15 particles with the image-screened repulsion 1/r − 1/√(r² + 1) in a periodic 2D cell

15 identical classical particles lie in a periodic cell of area 15, which is a 1 : 3 rectangle. They and their images interact by v(r) = 1/r − 1/√(r² + 1). Enclose e₀, the least value of the energy per particle e.

Bounds, including those on the frustration, are rounded outwards (lower ones down, upper ones up). Gaps come from the printed bounds.

The edges are 2.236, 6.708, and the wave exp(2πik·x) with indices (n₁ n₂) has k² = q/45, where q = 9n₁² + n₂². Take Ewald's split v = s + w with s = ∫ exp(−τr²) (1 − exp(−τ)) dτ/√(πτ) over τ > π, and let a hat denote the Fourier transform. Then e = b + ½ Σ s(r) + ½ Σ m ŵ(k). The first sum is over a particle's partners and images, averaged over particles, and the second over k ≠ 0, with m = |Σ exp(2πik·x)|²/225. The constant is b = [ŵ(0) − w(0)]/2 = 1.64042. Both sums are nonnegative, so e₀ ≥ 1.6404.

A Bravais lattice fits if its reciprocal basis has integer indices with determinant ±15. The best found are:
basis | q | first three r (partners) | ½ Σ s | ½ Σ m ŵ | e, at most
(1 6) (2 −3) | 45, 45 | 1 (4), 1.414 (4), 2 (4) | 0.0244 | 0.0227 | 1.6876
(2 −1) (1 7) | 37, 58 | 0.907 (2), 1.135 (2), 1.274 (2) | 0.02979 | 0.02758 | 1.6978
(1 5) (2 −5) | 34, 61 | 0.869 (2), 1.164 (2), 1.342 (2) | 0.03665 | 0.03370 | 1.7108
(1 4) (2 −7) | 25, 85 | 0.745 (2), 1.374 (2), 1.414 (2) | 0.082 | 0.074 | 1.797
The best of 304 numerical descents is lower by 0.0013. A particle's nearest partners average 0.13 at 0.91, 0.53 at 0.95–0.96, 0.27 at 0.97, 0.53 at 0.99–1.00, 0.27 at 1.02 and 0.53 at 1.03, and its verified energy gives e₀ ≤ 1.6863.

Following Delsarte and Yudin, move a function g(x) = Σ g_k cos(2πk·x)/15 from the first sum to the second. Both stay nonnegative if g lies below s summed over images and g_k ≥ −ŵ(k), and the bound rises by [g₀ − g(0)]/2. Linear programs find g, and Taylor bounds on boxes prove the inequality. Gaps are relative to the 0.0459 between b and the upper bound. Unused waves have g_k = 0, so their ½ Σ m ŵ is dropped, which is listed for the best trial on the same scale. The relaxed (dual) optimum can give an unused wave an impossible m ≤ −0.002, and the first with k² < 5.5 is named.
q up to | waves | lower bound | gap | dropped | violated | seconds
13 | 16 | 1.6454 | 89% | 46% | m(0 4) = −0.36 | 0.2
25 | 28 | 1.6575 | 63% | 45% | m(1 5) = −0.43 | 0.3
49 | 54 | 1.6660 | 44% | 19% | m(2 5) = −0.13 | 0.2
100 | 110 | 1.6791 | 16% | under 0.1% | m(3 5) = −0.026 | 0.2
148 | 156 | 1.6794 | 15% | under 0.1% | m(1 12) = −0.046 | 0.5
226 | 236 | 1.6794 | 15% | under 0.1% | m(5 2) = −0.0027 | 1.0
So 1.6794 ≤ e₀ ≤ 1.6863.

Some waves of the best certificate, with m averaged over those related by symmetry (uncertified; 0 means zero within the solvers' tolerance):
indices | number | q | k | ŵ | ŵ + g_k | m, relaxed | m, trial
(0 1) | 2 | 1 | 0.149 | 2.13 | 2.20 | 0 | 5×10⁻⁶
(0 2) | 2 | 4 | 0.298 | 1.02 | 1.06 | 0 | 1×10⁻⁷
(0 3) | 2 | 9 | 0.447 | 0.458 | 0.474 | 0 | 1×10⁻⁵
(1 3) | 4 | 18 | 0.632 | 0.152 | 0.142 | 0 | 0.0012
(0 5) | 2 | 25 | 0.745 | 0.0728 | 0.0587 | 0 | 0.0002
(1 4) | 4 | 25 | 0.745 | 0.0728 | 0.0573 | 0 | 0.0020
(1 5) | 4 | 34 | 0.869 | 0.0303 | 0.0158 | 0 | 0.048
(0 6) | 2 | 36 | 0.894 | 0.0251 | 0.0119 | 0 | 0.0076
(2 0) | 2 | 36 | 0.894 | 0.0251 | 0.00633 | 0 | 5×10⁻⁵
(2 1) | 4 | 37 | 0.907 | 0.0229 | 0.00490 | 0 | 0.0002
(2 2) | 4 | 40 | 0.943 | 0.0174 | 0.0020 | 0 | 0.0021
(1 6) | 4 | 45 | 1.000 | 0.0111 | 0.0016 | 0 | 0.075
(2 3) | 4 | 45 | 1.000 | 0.0111 | 0 | 0.21 | 0.20
(0 7) | 2 | 49 | 1.043 | 0.00781 | 0 | 0.43 | 0.32
(2 4) | 4 | 52 | 1.075 | 0.00602 | 0 | 0.81 | 0.64
(1 7) | 4 | 58 | 1.135 | 0.00360 | 1.6×10⁻⁶ | 0 | 0.014
(2 5) | 4 | 61 | 1.164 | 0.00279 | 0.0011 | 0 | 0.018
(0 8) | 2 | 64 | 1.193 | 0.00217 | 0 | 0.59 | 0.39
(2 6) | 4 | 72 | 1.265 | 0.00112 | 0.0024 | 0 | 0.0028
(1 8) | 4 | 73 | 1.274 | 0.00103 | 0.0016 | 0 | 0.0087
Over all waves, and from unrounded values, the trial's ½ Σ (ŵ + g_k) m is 78% of the gap, with 22% from (1 5), and its pairs' s − g is the rest.

The infinite triangular crystal has e = 1.677798. This cell provably frustrates it, by between 0.0016 and 0.0086 per particle.